Order of two Bloch levels at Z in a tetragonal lattice with space group P4₂/mnm

A particle in the infinite continuum has H = −∇² + V, with

V = 0.3 C₁ + 0.3 C₂ − 0.1 C₃
C₁ = cos x cos z + cos y cos z
C₂ = cos x cos y
C₃ = sin 2x sin y + sin x sin 2y

The coordinates are the phases bᵢ·r of the cell's reciprocal basis, so ∇² = ∂x² + ∂y² + 0.75∂z², with energies in units of ħ²b₁²/2m. Reciprocal vectors G = (h, j, l) have integer entries, and |G|² = h² + j² + 0.75l².

At Bloch vector k = (0, 0, 1/2), sector A is even under (x, y, z) → (y, x, z), and odd under (−y, −x, z) and (x, y, −z). Sector B is even under (−y, −x, z) and (−x, −y, −z), and odd under (y, x, z). Bound their lowest levels, E_A and E_B, and Δ = E_B − E_A.

Bounds are rounded outwards (lower ones down, upper ones up), and each term in a sum's upper bound is rounded up. Percentages, and bounds on Δ for this V, come from the printed numbers.

Term by term V ≥ −(0.3×2 + 0.3×1 + 0.1×2) = −1.1, and subdividing the cell proves V ≥ v = −0.416.

Sector A has symmetrized waves of kinetic energy 1.1875, 2.1875, 2.6875, …, of which ten are needed.

function | kinetic energy t | mean square
f₁ = sin x sin(z/2) + sin y sin(z/2) | 1.1875 | 1/2
f₂ = sin(x + y) sin(z/2) | 2.1875 | 1/4
f₃ = sin(x + y) sin(3z/2) | 3.6875 | 1/4
f₄ = sin 2x sin(z/2) + sin 2y sin(z/2) | 4.1875 | 1/2
f₅ = sin(2x + y) sin(z/2) + sin(x + 2y) sin(z/2) | 5.1875 | 1/2
f₆ = sin(2x − y) sin(z/2) − sin(x − 2y) sin(z/2) | 5.1875 | 1/2
f₇ = sin 2x sin(3z/2) + sin 2y sin(3z/2) | 5.6875 | 1/2
f₈ = sin(2x + 2y) sin(z/2) | 8.1875 | 1/4
f₉ = sin(3x + y) sin(z/2) + sin(x + 3y) sin(z/2) | 10.1875 | 1/2
f₁₀ = sin(3x − y) sin(z/2) − sin(x − 3y) sin(z/2) | 10.1875 | 1/2

C₁f₁ = −(1/2) f₂ + (1/2) f₃ − (1/4) f₄ + (1/4) f₇
C₂f₁ = (1/4) f₅ + (1/4) f₆
C₃f₁ = (1/2) f₂ + (1/2) f₄ − (1/2) f₈ − (1/4) f₉ + (1/4) f₁₀
Vf₁ = −0.2 f₂ + 0.15 f₃ − 0.125 f₄ + 0.075 f₅ + 0.075 f₆ + 0.075 f₇ + 0.05 f₈ + 0.025 f₉ − 0.025 f₁₀

So f₁ has energy θ = 1.1875, and squared couplings (after normalization) w₂ = 0.2²/2 = 0.02, w₃ = 0.15²/2 = 0.01125, w₄ = 0.125² = 0.015625, w₅ = 0.075² = 0.005625, w₆ = 0.075² = 0.005625, w₇ = 0.075² = 0.005625, w₈ = 0.05²/2 = 0.00125, w₉ = 0.025² = 0.000625 and w₁₀ = 0.025² = 0.000625. Orthogonal to f₁, H ≥ t + v ≥ 2.1875 − 0.416 = 1.7715. By the Schur complement, any E below 1.7715 with Σ w/(t + v − E) ≤ θ − E is a lower bound. At E = 1.139 the sum is 0.02/0.6325 + 0.01125/2.1325 + 0.015625/2.6325 + 0.01125/3.6325 + 0.005625/4.1325 + 0.00125/6.6325 + 0.00125/8.6325 ≤ 0.0317 + 0.0053 + 0.0060 + 0.0031 + 0.0014 + 0.0002 + 0.0002 = 0.0479, and θ − E = 0.0485, so E_A ≥ 1.139. Temple's inequality, with variance Σw = 0.06625 and the second level at least 1.7715, gives 1.1875 − 0.06625/0.584 ≥ 1.074. V averages 0 in f₂, so f₁ + u f₂ has energy (1.1875 − 0.2 u + 1.09375 u²)/(1 + 0.5 u²), and u = 0.2 gives E_A ≤ 1.168.

Sector B starts at t = 1.1875, 2.1875, 2.6875, …, of which ten are needed.

function | t | mean square
g₁ = sin x sin(z/2) − sin y sin(z/2) | 1.1875 | 1/2
g₂ = sin(x − y) sin(z/2) | 2.1875 | 1/4
g₃ = sin(x − y) sin(3z/2) | 3.6875 | 1/4
g₄ = sin 2x sin(z/2) − sin 2y sin(z/2) | 4.1875 | 1/2
g₅ = sin(2x + y) sin(z/2) − sin(x + 2y) sin(z/2) | 5.1875 | 1/2
g₆ = sin(2x − y) sin(z/2) + sin(x − 2y) sin(z/2) | 5.1875 | 1/2
g₇ = sin 2x sin(3z/2) − sin 2y sin(3z/2) | 5.6875 | 1/2
g₈ = sin(2x − 2y) sin(z/2) | 8.1875 | 1/4
g₉ = sin(3x + y) sin(z/2) − sin(x + 3y) sin(z/2) | 10.1875 | 1/2
g₁₀ = sin(3x − y) sin(z/2) + sin(x − 3y) sin(z/2) | 10.1875 | 1/2

C₁g₁ = −(1/2) g₂ + (1/2) g₃ − (1/4) g₄ + (1/4) g₇
C₂g₁ = (1/4) g₅ + (1/4) g₆
C₃g₁ = −(1/2) g₂ − (1/2) g₄ + (1/2) g₈ − (1/4) g₉ + (1/4) g₁₀
Vg₁ = −0.1 g₂ + 0.15 g₃ − 0.025 g₄ + 0.075 g₅ + 0.075 g₆ + 0.075 g₇ − 0.05 g₈ + 0.025 g₉ − 0.025 g₁₀

Here θ = 1.1875, and w₂ = 0.1²/2 = 0.005, w₃ = 0.15²/2 = 0.01125, w₄ = 0.025² = 0.000625, w₅ = 0.075² = 0.005625, w₆ = 0.075² = 0.005625, w₇ = 0.075² = 0.005625, w₈ = 0.05²/2 = 0.00125, w₉ = 0.025² = 0.000625 and w₁₀ = 0.025² = 0.000625. E must stay below 2.1875 − 0.416 = 1.7715. At E = 1.168 the sum is 0.005/0.6035 + 0.01125/2.1035 + 0.000625/2.6035 + 0.01125/3.6035 + 0.005625/4.1035 + 0.00125/6.6035 + 0.00125/8.6035 ≤ 0.0083 + 0.0054 + 0.0003 + 0.0032 + 0.0014 + 0.0002 + 0.0002 = 0.0190, and θ − E = 0.0195, so E_B ≥ 1.168. Temple's inequality, with variance Σw = 0.03625, gives 1.1875 − 0.03625/0.584 ≥ 1.125. V averages 0 in g₂, so g₁ + u g₂ has energy (1.1875 − 0.1 u + 1.09375 u²)/(1 + 0.5 u²), and u = 0.1 gives E_B ≤ 1.183.

So far 0 ≤ Δ ≤ 0.044, which leaves the order open. Now let P project on a sector's n functions of least kinetic energy, listed above or not. Ritz's upper bound ignores the rest. Schur's lower bound keeps the couplings to them, but lowers V to −0.416 among them. Aronszajn's lowers W = V + 0.416 ≥ 0 to WP(PWP)⁻¹PW, and also bounds the second level, which Temple's inequality needs.

sector | n | Ritz (upper) | Schur | Aronszajn | Temple | (upper − best lower)/splitting | time
A | 1 | 1.188 | 1.139 | 1.144 | 1.086 | 242% | 4 ms
A | 3 | 1.168 | 1.153 | 1.154 | 1.127 | 77% | 5 ms
A | 7 | 1.1576 | 1.1558 | 1.1559 | 1.1492 | 9.4% | 5 ms
A | 18 | 1.15617 | 1.15602 | 1.15602 | 1.15496 | 0.83% | 7 ms
A | 42 | 1.15603303 | 1.15603290 | 1.15603290 | 1.15603095 | 0.00072% | 10 ms
B | 1 | 1.188 | 1.168 | 1.169 | 1.127 | 105% | 5 ms
B | 3 | 1.1825 | 1.1724 | 1.1727 | 1.1519 | 54% | 5 ms
B | 7 | 1.1755 | 1.1740 | 1.1740 | 1.1686 | 8.3% | 4 ms
B | 18 | 1.17432 | 1.17417 | 1.17417 | 1.17306 | 0.83% | 5 ms
B | 42 | 1.17418239 | 1.17418225 | 1.17418225 | 1.17418021 | 0.00077% | 10 ms

Hence 0.01814922 ≤ Δ ≤ 0.01814949, and A is lower. Among all the levels at this k (uncertified), E_A is shared by bands 5 and 6 and E_B is shared by bands 7 and 8.

First-order perturbation theory gives Δ = 0, missing the splitting. Second order gives 1.1875 − 0.02/1 − 0.01125/2.5 − 0.015625/3 − 0.01125/4 − 0.005625/4.5 − 0.00125/7 − 0.00125/9 ≈ 1.153412 for A, which is provably too low, by about 14% of |Δ|. For B it gives 1.1875 − 0.005/1 − 0.01125/2.5 − 0.000625/3 − 0.01125/4 − 0.005625/4.5 − 0.00125/7 − 0.00125/9 ≈ 1.173412, which is provably too low, by about 4.2% of |Δ|.

With λV in place of V, the two unrounded second-order sums predict Δ ≈ 0.02 λ².

λ | predicted | certified Δ
−1 | 0.0200 | [0.0215, 0.0216]
0.25 | 0.00125 | [0.00122, 0.00123]
0.5 | 0.00500 | [0.00477, 0.00478]
1 | 0.0200 | [0.0181, 0.0182]
2 | 0.0800 | [0.0651, 0.0652]
4 | 0.320 | [0.207, 0.208]